Sturm sequences for two spins 3 in opposite fields

Two spins 3 with total Sᶻ = 0 have H = JS₁ᶻS₂ᶻ + b(S₁ᶻ − S₂ᶻ) + g(S₁⁺S₂⁻ + h.c.). Enclose the two lowest levels E₀ and E₁ for
  (a) J = 1, b = −3, g = 3
  (b) J = 2, b = −3, g = 3
  (c) J = 3, b = 2, g = 1
  (d) J = −2, b = 8, g = 1

Bounds are rounded outwards (lower ones down, upper ones up). Percentages come from the rounded numbers as printed, and are rounded up.

(a) In the states with S₁ᶻ = k − 3, for k = 0 to 6, H is tridiagonal, and the squared element from k to k + 1 is cₖ = g²(k + 1)²(6 − k)². The diagonal is d = (9, 8, 5, 0, −7, −16, −27), and c = (324, 900, 1296, 1296, 900, 324). With √c ≤ (18, 30, 36, 36, 30, 18), Gershgorin gives E₀ ≥ −73. Gaussian elimination writes H − E as a sum of squares, weighted by the pivots q₀ = d₀ − E and qₖ₊₁ = dₖ₊₁ − E − cₖ/qₖ. By Sylvester's law of inertia, as many are negative as there are levels below E. They are exact fractions, shown rounded:
E | pivots (rounded) | levels below E
−63.3 | 72.30, 66.82, 54.83, 39.66, 23.63, 9.21, 1.10 | 0
−63.2 | 72.20, 66.71, 54.71, 39.51, 23.40, 8.74, −0.88 | 1
−42 | 51.00, 43.65, 26.38, −7.13, 216.82, 21.85, 0.17 | 1
−41.9 | 50.90, 43.53, 26.23, −7.52, 207.35, 21.56, −0.13 | 2
So −63.3 < E₀ < −63.2 and −42 < E₁ < −41.9. E₁ − E₀ is 21.3 to within 0.5%.

(b) The diagonal is d = (0, 4, 4, 0, −8, −20, −36), and c = (324, 900, 1296, 1296, 900, 324). With √c ≤ (18, 30, 36, 36, 30, 18), Gershgorin gives E₀ ≥ −74.
E | pivots (rounded) | levels below E
−65.3 | 65.30, 64.34, 55.31, 41.87, 26.35, 11.14, 0.21 | 0
−65.2 | 65.20, 64.23, 55.19, 41.72, 26.13, 10.76, −0.91 | 1
−46.9 | 46.90, 43.99, 30.44, 4.33, −260.64, 30.35, 0.23 | 1
−46.8 | 46.80, 43.88, 30.29, 4.01, −284.32, 29.97, −0.01 | 2
So −65.3 < E₀ < −65.2 and −46.9 < E₁ < −46.8. E₁ − E₀ is 18.4 to within 0.6%.

(c) The diagonal is d = (−39, −20, −7, 0, 1, −4, −15), and c = (36, 100, 144, 144, 100, 36). With √c ≤ (6, 10, 12, 12, 10, 6), Gershgorin gives E₀ ≥ −45.
E | pivots (rounded) | levels below E
−41.1 | 2.10, 3.96, 8.83, 24.79, 36.29, 34.34, 25.05 | 0
−41 | 2.00, 3.00, 0.67, −175.00, 42.82, 34.66, 24.96 | 1
−26 | −13.00, 8.77, 7.60, 7.04, 6.56, 6.75, 5.67 | 1
−25.9 | −13.10, 8.65, 7.34, 6.27, 3.94, −3.46, 21.31 | 2
So −41.1 < E₀ < −41 and −26 < E₁ < −25.9. E₁ − E₀ is 15.1 to within 0.7%.

(d) The diagonal is d = (−30, −24, −14, 0, 18, 40, 66), and c = (36, 100, 144, 144, 100, 36). With √c ≤ (6, 10, 12, 12, 10, 6), Gershgorin gives E₀ ≥ −40.
E | pivots (rounded) | levels below E
−35.9 | 5.90, 5.80, 4.65, 4.96, 24.84, 71.88, 101.40 | 0
−35.8 | 5.80, 5.59, 3.92, −0.93, 209.17, 75.32, 101.32 | 1
−27 | −3.00, 15.00, 6.33, 4.26, 11.22, 58.09, 92.38 | 1
−26.9 | −3.10, 14.51, 6.01, 2.94, −4.11, 91.24, 92.51 | 2
So −35.9 < E₀ < −35.8 and −27 < E₁ < −26.9. E₁ − E₀ is 8.9 to within 1.2%.